Cluster expansion of a lattice gas on the bcc lattice: how to share the energy among clusters

The infinite bcc lattice consists of the integer points (x, y, z) with all three coordinates even or all odd, with metric R² = x² + y² + z². Each site has an occupation n = 0 or 1, and H = Σ V nᵢnⱼ + Σ W nᵢnⱼnₖ + Σ Y nᵢnⱼnₖnₗ − Σ μ nᵢ, counting each pair once, with couplings labelled by symmetry class. W acts on every image of the triangle (0,0,0), (2,0,0), (1,1,1) (12 per site). Y acts on every image of the tetrahedron (0,0,0), (2,0,0), (1,−1,1), (1,1,1) (6 per site).

class | R² | example | pairs per site
1 | 3 | (0,0,0) to (1,1,1) | 4
2 | 4 | (0,0,0) to (2,0,0) | 3
3 | 8 | (0,0,0) to (2,2,0) | 6

Bound the ground-state energy per site, E₀, for (V₁, V₂, V₃, W, Y, μ) = (3, 2, 1, 1, −2, 39), (10, 3, 2, −5, 3, 24) and (4, 1, 1, −1, 1, 21).

Lower bounds given as decimals are rounded down. Gaps come from the printed bounds.

With spatial averages θ = ⟨n⟩, P = ⟨nᵢnⱼ⟩, T = ⟨nᵢnⱼnₖ⟩ and U = ⟨nᵢnⱼnₖnₗ⟩, the energy per site is E = 4V₁P₁ + 3V₂P₂ + 6V₃P₃ + 12WT + 6YU − μθ. If a cluster's energy ε averages to E over its symmetry images, then E₀ ≥ min ε. Equal shares divide each coefficient by the number of such terms in the cluster. Optimized shares, from a linear program, move weight between terms that are congruent under the lattice's symmetries. Consistent marginals also allow differences of congruent products that are not in H, which average to zero too. Every bound is checked exactly on all states. The clusters need not be nested, and a site's letter also stands for its value.

sites | cluster | terms in θ, P₁, P₂, P₃, T, U | states up to symmetry
6 | a (1,1,−1), b (0,0,0), c (2,0,0), d (0,2,0), e (2,2,0), f (1,1,1) | 6, 8, 5, 2, 12, 4 | 18
8 | a (1,1,−1), b (0,0,0), c (2,0,0), d (0,2,0), e (1,−1,1), f (−1,1,1), g (1,1,1), k (0,0,2) | 8, 13, 6, 6, 18, 6 | 46
9 | a (0,−2,0), b (−2,0,0), c (0,0,0), d (2,0,0), e (0,2,0), f (−1,−1,1), g (1,−1,1), k (−1,1,1), l (1,1,1) | 9, 12, 8, 6, 16, 4 | 102
10 | a (0,−2,0), b (−2,0,0), c (0,0,0), d (2,0,0), e (0,2,0), f (−1,−1,1), g (1,−1,1), k (−1,1,1), l (1,1,1), m (0,0,2) | 10, 16, 9, 10, 24, 8 | 204
14 | a (0,0,−2), b (2,0,−2), c (1,−1,−1), d (1,1,−1), e (0,−2,0), f (2,−2,0), g (0,0,0), k (2,0,0), l (0,2,0), m (2,2,0), o (1,−1,1), p (1,1,1), r (0,0,2), s (2,0,2) | 14, 24, 17, 18, 44, 16 | 1326

The 6-site cluster can be checked by hand. The table below lists its states up to symmetry, with their sums of the terms in θ, P₁, P₂, P₃, T, U, and their energies.
For (3, 2, 1, 1, −2, 39), equal shares for (θ, P₁, P₂, P₃, T, U) are (−13/2, 3/2, 6/5, 3, 1, −3), which gives ε₁ ≥ −83/5. Adding −(1/30)(bc + bd + ce + de) + (2/15)af − (7/12)(abc + abd + ace + ade + bcf + bdf + cef + def) + (7/6)(abf + acf + adf + aef), which averages to 0, gives ε₁′ ≥ −46/3.
For (10, 3, 2, −5, 3, 24), equal shares are (−4, 5, 9/5, 6, −5, 9/2), which gives ε₂ ≥ −79/10. Adding −(a + f) + (1/2)(b + c + d + e) − (37/40)(bc + bd + ce + de) + (37/10)af, which averages to 0, gives ε₂′ ≥ −49/8.
For (4, 1, 1, −1, 1, 21), equal shares are (−7/2, 2, 3/5, 3, −1, 3/2), which gives ε₃ ≥ −73/10. Adding (3/4)(a + f) − (3/8)(b + c + d + e) + (11/40)(bc + bd + ce + de) − (11/10)af − (1/4)(abc + abd + ace + ade + bcf + bdf + cef + def) + (1/2)(abf + acf + adf + aef), which averages to 0, gives ε₃′ ≥ −55/8.

abcdef | sums of its terms | 10ε₁ | 12ε₁′ | 10ε₂ | 8ε₂′ | 10ε₃ | 8ε₃′
000000 | 0, 0, 0, 0, 0, 0 | 0 | 0 | 0 | 0 | 0 | 0
000001 | 1, 0, 0, 0, 0, 0 | −65 | −78 | −40 | −40 | −35 | −22
000010 | 1, 0, 0, 0, 0, 0 | −65 | −78 | −40 | −28 | −35 | −31
000011 | 2, 1, 0, 0, 0, 0 | −115 | −138 | −30 | −28 | −50 | −37
000110 | 2, 0, 1, 0, 0, 0 | −118 | −142 | −62 | −49 | −64 | −55
000111 | 3, 2, 1, 0, 1, 0 | −143 | −179 | −52 | −49 | −69 | −55
001100 | 2, 0, 0, 1, 0, 0 | −100 | −120 | −20 | −8 | −40 | −38
001101 | 3, 2, 0, 1, 0, 0 | −135 | −162 | 40 | 32 | −35 | −28
001110 | 3, 0, 2, 1, 0, 0 | −141 | −170 | −24 | −22 | −63 | −55
001111 | 4, 3, 2, 1, 2, 0 | −141 | −184 | −14 | −22 | −58 | −49
011110 | 4, 0, 4, 2, 0, 0 | −152 | −184 | 32 | 12 | −56 | −48
011111 | 5, 4, 4, 2, 4, 0 | −117 | −170 | −8 | −28 | −51 | −46
100001 | 2, 0, 1, 0, 0, 0 | −118 | −140 | −62 | −36 | −64 | −48
100011 | 3, 2, 1, 0, 1, 0 | −143 | −156 | −52 | −24 | −69 | −51
100111 | 4, 4, 2, 0, 4, 1 | −166 | −184 | −79 | −49 | −73 | −55
101101 | 4, 4, 1, 1, 2, 0 | −138 | −136 | 18 | 36 | −44 | −30
101111 | 5, 6, 3, 1, 7, 2 | −159 | −176 | −46 | −26 | −47 | −35
111111 | 6, 8, 5, 2, 12, 4 | −150 | −180 | −50 | −40 | −20 | −16

For (3, 2, 1, 1, −2, 39), take vacancies only at (1,−1,−1), (1,3,−1), (0,0,0), (0,2,0), (0,0,2), (0,2,2), (1,−1,3), (1,3,3), with periods (4,0,0), (2,4,4), (2,4,−4) (32-site cell, space group I4/mmm). Its moments (θ, P₁, P₂, P₃, T, U) are (3/4, 9/16, 7/12, 49/96, 43/96, 3/8), so E₀ ≤ −241/16. The table gives a lowest state of each cluster under equal shares, and its lower bounds. Gaps, in brackets, are relative to the ordering energy (a uniformly random configuration’s energy minus this one’s), −51/4 + 241/16 = 37/16. An entry “same” repeats the bound to its left.

sites | lowest state | equal | optimized | marginals
6 | 100111 | −83/5 (66%) | −46/3 (12%) | same
8 | 10111101 | −921/52 (115%) | −201/13 (17%) | same
9 | 110110110 | −17 (84%) | −111/7 (34%) | −47/3 (26%)
10 | 1101101110 | −262/15 (104%) | −654/43 (6.3%) | −91/6 (4.5%)
14 | 11001100111111 | −18.540 (150%) | −288/19 (4.1%) | same

So −288/19 ≤ E₀ ≤ −241/16. On 6 sites equal shares pick 100111, which, averaged over the cluster's symmetries, gives ⟨abf⟩ = 1/2 but ⟨abc⟩ = 1/4, although these are congruent. On 9 sites optimized shares still allow 000111110 (2/7), 011100101 (4/7) and 110110110 (1/7), which give ⟨abc⟩ = 0 but ⟨fgk⟩ = 1/14.

For (10, 3, 2, −5, 3, 24), take particles only where z ≡ 0, 1 mod 4 (4-site cell, B11 order). Its moments are (1/2, 1/4, 1/3, 1/6, 1/6, 1/12), so E₀ ≤ −11/2. Gaps, in brackets, are relative to the ordering energy, −25/8 + 11/2 = 19/8. Consistent marginals gain nothing over optimized shares on these clusters.

sites | lowest state | equal | optimized
6 | 100111 | −79/10 (101%) | −49/8 (26%)
8 | 01011111 | −301/39 (93%) | −11/2
9 | 011101111 | −39/4 (179%) | −29/4 (74%)
10 | 0111011110 | −89/10 (143%) | −11/2
14 | 00111111111100 | −7.585 (88%) | −11/2

So E₀ = −11/2. On 6 sites equal shares pick 100111, which gives ⟨af⟩ = 1 but ⟨bc⟩ = 1/4.

For (4, 1, 1, −1, 1, 21), take particles only where 3x − z ≡ 0, 2 mod 8 (4-site cell, space group Imma). Its moments are (1/2, 1/8, 1/3, 1/4, 1/24, 0), so E₀ ≤ −13/2. Gaps, in brackets, are relative to the ordering energy, −43/8 + 13/2 = 9/8. Consistent marginals gain nothing over optimized shares on these clusters.

sites | lowest state | equal | optimized
6 | 100111 | −73/10 (71%) | −55/8 (33%)
8 | 01011010 | −557/78 (57%) | −20/3 (15%)
9 | 011100011 | −179/24 (85%) | −29/4 (67%)
10 | 0111111000 | −227/30 (95%) | −33/5 (8.9%)
14 | 11001100110011 | −440/51 (189%) | −33/5 (8.9%)

So −33/5 ≤ E₀ ≤ −13/2. On 6 sites equal shares pick 100111, which gives ⟨b⟩ = 1/2 but ⟨a⟩ = 1.

The linear programs for the two largest clusters took 0.1 s on 10 sites and 1 s on 14 sites.